Lehmann's bounds on two ³A₁′ levels of two electrons on six charges 5/4 (centred trigonal bipyramid, R = 1.5 bohr)

Two electrons move in the continuum around fixed point charges: X(2) and X(3) are the poles of a trigonal bipyramid and X(4), X(5) and X(6) its equator, all at a distance R from X(1) at its centre, where R = 1.5. In atomic units Ĥ = h₁ + h₂ + 1/r₁₂, with h = −∇²/2 − (5/4)/r_X(1) − (5/4)/r_X(2) − (5/4)/r_X(3) − (5/4)/r_X(4) − (5/4)/r_X(5) − (5/4)/r_X(6). Energies omit the Coulomb energy among the centres, 5·(25/16)/1.5 + 6·(25/16)/2.1213 + 3·(25/16)/2.5981 + (25/16)/3 ≈ 11.953. The point group is D3h, with X(1) at (0, 0, 0), X(2) at (0, 0, 1.50) and X(4) at (1.50, 0, 0) and the others placed by symmetry. In the sector ³A₁′ (totally symmetric), the levels are E₀ ≤ E₁ ≤ …, with each multiplet counted once. Enclose the lowest few together.

Energy bounds are rounded outwards (lower ones and ρ down, upper ones up), and certified gaps are rounded up. The height above E₀ and its percentage come from the printed bounds.

The states of h below −1.37 are counted by the eigenvalues above 1 of its Birman–Schwinger kernel. Expanding that in 1224 Sturmians, with a bound on the rest, shows that eigenvalue number 27 is at most 0.957, so there are only 26: 6×a₁′ + 3×a₂″ + 5×e′ + 3×e″ + a₂′. Gaussian orbitals |i⟩ approximate those, and a₂″ + e′ + e″ more allow for correlation. Bounds on their residuals prove h ≥ Σ eᵢ|i⟩⟨i| − 1.37(1 − P), where P projects on all 31. These are the main ones used below, with their radius about the centre of charge, their mean inverse distance from each kind of centre (which shows where they sit) and their e:

orbital | √⟨r²⟩ | ⟨1/r_X(1)⟩ | ⟨1/r_X(2)⟩ | ⟨1/r_X(4)⟩ | e
1a₁′ | 1.07 | 1.44 | 0.68 | 0.67 | −4.870
1e′ | 1.60 | 0.75 | 0.51 | 0.77 | −3.625
2a₁′ | 1.82 | 0.69 | 0.94 | 0.52 | −3.063
3a₁′ | 1.9 | 0.98 | 0.49 | 0.67 | −2.950
2e′ | 2.0 | 0.59 | 0.46 | 0.58 | −2.491
4a₁′ | 3.0 | 0.46 | 0.39 | 0.45 | −1.819
5a₁′ | 3.2 | 0.47 | 0.39 | 0.37 | −1.661
6a₁′ | 3.4 | 0.38 | 0.37 | 0.35 | −1.567

Without repulsion a configuration has its bare energy, the sum of its e. A state with an electron outside P is only known to lie above −4.870 − 1.37 = −6.240, a ceiling on every bound from these orbitals. Bazley's projection restores part of the repulsion: by Cauchy–Schwarz, 1/r₁₂ is at least the operator that is (Q r₁₂ Q)⁻¹ on a set Q of configurations and 0 elsewhere, so that replacement lowers every level.

Alone in Q, a configuration is lifted by 1/⟨r₁₂⟩, which is less than its true ⟨1/r₁₂⟩, while the others stay at their bare energies. The lowest few are:

sector | configuration | bare | ⟨r₁₂⟩ | bare + 1/⟨r₁₂⟩ | ⟨1/r₁₂⟩
³A₁′ | 1a₁′ 2a₁′ | −4.870 − 3.063 = −7.933 | 2.011 | −7.44 | 0.563
³A₁′ | 1a₁′ 3a₁′ | −4.870 − 2.950 = −7.820 | 2.049 | −7.33 | 0.557
³A₁′ | 1a₁′ 4a₁′ | −4.870 − 1.819 = −6.689 | 2.965 | −6.35 | 0.402
³A₁′ | 1a₁′ 5a₁′ | −4.870 − 1.661 = −6.531 | 3.136 | −6.21 | 0.383
³A₁′ | 1a₁′ 6a₁′ | −4.870 − 1.567 = −6.437 | 3.403 | −6.14 | 0.349
³A₁′ | 1e′ 2e′ | −3.625 − 2.491 = −6.116 | 2.796 | −5.76 | 0.405
³A₁′ | 2a₁′ 3a₁′ | −3.063 − 2.950 = −6.013 | 2.480 | −5.61 | 0.464

That projection supplies a ρ ≤ Eₙ. Take the lowest n Ritz functions ψ of K correlated Gaussians, with upper bounds λ and residuals r = (Ĥ − λ)ψ. If their matrix of (Ĥ − x)(Ĥ − ρ) has k negative eigenvalues, then at least k levels lie between x and ρ, so Eₙ₋ₖ > x. That is Lehmann's bound. Even with half its kinetic energy, h is certified to stay above −5.9. So with T the electrons' kinetic energy and any s > 0, Ĥ + c ≥ (T + s)/2 for c = 11.8 + s/2. Dividing the product by Ĥ + c gives a weighted bound, in which (ρ + c)μ takes the place of ‖r‖² when x is near λ, for a certified μ ≥ 2⟨r|(T + s)⁻¹|r⟩. For comparison, "one by one" estimates the gap from applying that to single functions from the top down, each taking as its ρ the better of the result for the level above and Bazley's bound on it.

³A₁′ has 6·5/2 (a₁′⊗a₁′) + 4·3/2 (a₂″⊗a₂″) + 6·5/2 (e′⊗e′) + 4·3/2 (e″⊗e″) = 42 configurations. With Q made from the lowest orbitals:

orbitals | size of Q | E₀ ≥ | E₁ ≥ | E₂ ≥
5 | 1 | −7.820 | −7.436 | −6.689
8 | 4 | −7.432 | −7.331 | −6.689
13 | 7 | −7.428 | −7.324 | −6.689
18 | 19 | −7.417 | −7.315 | −6.437
26 | 31 | −7.414 | −7.312 | −6.340
27 | 34 | −7.409 | −7.312 | −6.340
31 | 42 | −7.408 | −7.309 | −6.339

Take n = 2, ρ = −6.339, s = 2 and c = 12.8. In brackets is each Ritz value's gap to its weighted lower bound, with both rounded outwards:

K | λ₀ | λ₁ | seconds
4 | −7.267 (1.527) | −7.107 (1.084) | 0.6
8 | −7.339 (0.553) | −7.232 (0.567) | 1.7
16 | −7.372 (0.174) | −7.268 (0.179) | 3.7
32 | −7.383 (0.038) | −7.278 (0.049) | 14
64 | −7.3853 (0.0074) | −7.2808 (0.0081) | 51
128 | −7.3857 (0.0015) | −7.2812 (0.0013) | 180

At K = 128, the certified gaps compare with the estimates from the matrix's diagonal alone:

level | ‖r‖²/(ρ − λ) | unweighted gap | μ(ρ + c)/(ρ − λ) | weighted gap | one by one
E₀ | 0.204/1.0467 ≈ 0.19 | 0.20 | 0.000216·6.461/1.0467 ≈ 0.0013 | 0.0015 | 0.012
E₁ | 0.195/0.9422 ≈ 0.21 | 0.21 | 0.000173·6.461/0.9422 ≈ 0.0012 | 0.0013 | 0.0012

level | leading configurations (uncertified) | best enclosure | height above E₀
E₀ | 1a₁′ 2a₁′ 99% | [−7.3872, −7.3857] | —
E₁ | 1a₁′ 3a₁′ 98% | [−7.2825, −7.2812] | [0.1032, 0.1060] (±1.3%)